The ground-state spin of Fe₈ as a sulfide-bridged singly bridged double cubane

Sites 1, 2, 3, 6, 7, 8 are Fe³⁺ (s = 5/2); sites 4, 5 are Fe²⁺ (s = 2). H = Σ J Sᵢ·Sⱼ over 13 bonds (model values, cm⁻¹):
J = 400 on 1–2, 1–3, 2–3, 6–7, 6–8, 7–8
J = 150 on 4–5
J = 100 on 1–4, 2–4, 3–4, 5–6, 5–7, 5–8
Without diagonalizing, which total spin from 0 to 19 has the least energy E(S)? M is the total Sᶻ.

Bounds are rounded outwards (lower ones down, upper ones up). Differences and the percentage come from the printed bounds.

Lieb–Mattis fails on the loop 1–2–3–1, with its 3 antiferromagnetic bonds. A best collinear state turns 2, 3, 5, 6 down and frustrates 1–4, 2–3, 5–6, 7–8, for an energy −18600 + 2×6000 = −6600 and |M| = 0.

S(A) sums the spins on the sites A, and a ⊗ b → c gives the sizes of two spins and of their sum. In a coupled state Sᵢ acts as gᵢS(A) (projection theorem), with g = 1 at first. Joining A to B adds the energy K times the product S(A)·S(B), where K = Σ J gᵢgⱼ over the bonds between them:
  S₁ with S₂, 5/2 ⊗ 5/2 → 3: product (12 − 8.75 − 8.75)/2 = −2.75, K = 400, energy −1100; g scales by 1/2 and 1/2.
  S₆ with S₈, 5/2 ⊗ 5/2 → 3: product (12 − 8.75 − 8.75)/2 = −2.75, K = 400, energy −1100; g scales by 1/2 and 1/2.
  S(1,2) with S₃, 3 ⊗ 5/2 → 1/2: product (0.75 − 12 − 8.75)/2 = −10, K = 2×400×(1/2) = 400, energy −4000; g scales by (12 − 10)/0.75 = 8/3 and −5/3.
  S(6,8) with S₇, 3 ⊗ 5/2 → 1/2: product (0.75 − 12 − 8.75)/2 = −10, K = 2×400×(1/2) = 400, energy −4000; g scales by (12 − 10)/0.75 = 8/3 and −5/3.
  S(1,2,3) with S₅, 1/2 ⊗ 2 → 5/2: product (8.75 − 0.75 − 6)/2 = 1, K = 0, energy 0; g scales by (0.75 + 1)/8.75 = 1/5 and 4/5.
  S(1,2,3,5) with S₄, 5/2 ⊗ 2 → 1/2: product (0.75 − 8.75 − 6)/2 = −7, K = 2×100×(4/15) + 100×(−1/3) + 150×(4/5) = 140, energy −980; g scales by (8.75 − 7)/0.75 = 7/3 and −4/3.
  S(1…5) with S(6,7,8), 1/2 ⊗ 1/2 → 0: product (0 − 0.75 − 0.75)/2 = −0.75, K = 2×100×(4/3)×(28/15) + 100×(−5/3)×(28/15) = 560/3, energy −140.
So min E ≤ −2×1100 − 2×4000 − 980 − 140 = −11320, with S = 0. A matrix-product state certifies E(0) ≤ −11321. Any sector with a lower bound above that is out.

Split H − 450M into solvable pieces, whose minima add up to a lower bound. M′ is a piece's own M:
  150 S₄·S₅ − 300M′ is least at 2 ⊗ 2 → 1: 150×(−5) − 300×1 = −1050
  150 S(1,2,3)² − 300M′ is least at spin 1/2: 150×0.75 − 300×(1/2) = −37.5; likewise S(6,7,8)²
  50 S(1,2,3,4)² − 150M′ is least at spin 1/2: 50×0.75 − 150×(1/2) = −37.5; likewise S(5,6,7,8)²
Bonds in several pieces get their full J: 300 + 100 = 400 on 1–2 (and bonds equivalent by symmetry). The pieces' fields total 300 + 150 = 450 on every site. Subtract the squares' s(s+1) terms, 11100. The sum is −1050 − 2×37.5 − 2×37.5 − 11100 = −12300, so at M = S, E(S) ≥ −12300 + 450S. That reaches −11321 at S ≈ 2.18, and excludes S ≥ 3.

A moment bound minimizes ⟨H⟩ requiring only ⟨O†O⟩ ≥ 0 for spin polynomials O of a given degree (at degree 3, scalars and vectors on connected sites), and that S² acts as S(S+1) in the moments used. Optimality adds two facts about a sector's lowest state: ⟨[H, Sᵢ·Sⱼ×Sₖ]⟩ = 0, and ⟨[O, [H, O]]⟩ ≥ 0 for O = Σ c Sᵢ·Sⱼ. Certified bounds on E(S) (costs are for S = 0), with a dash where one wasn't run:
S | multiplets | degree 1 (5 moments, <0.1 s) ≥ | degree 2 (37, <0.1 s) ≥ | + optimality (37, <0.1 s) ≥ | + degree 3 (111, 0.4 s) ≥ | trial ≤
0 | 2085 | −11551 | −11401 | −11401 | −11401 | −11321
1 | 6005 | −11436 | −11270 | −11268 | −11261 | −11212
2 | 9225 | −11208 | – | – | – | –
The spins not listed are already excluded.

Degree 1 removes S = 2; degree 2 removes S = 1. E(0) is enclosed to 80 cm⁻¹ (0.71% of 11321). So the ground state has S = 0, as the collinear state suggests. The lowest level of another spin lies between −11261 + 11321 = 60 and −11212 + 11401 = 189 cm⁻¹ higher.

Uncertified, symmetrized ⟨Sᵢ·Sⱼ⟩ at S = 0 in the last relaxation (trial state in brackets), for one bond of each symmetry class: −4.37 (−4.25) on 1–2, −0.02 (−0.48) on 1–4, −5.98 (−5.55) on 4–5.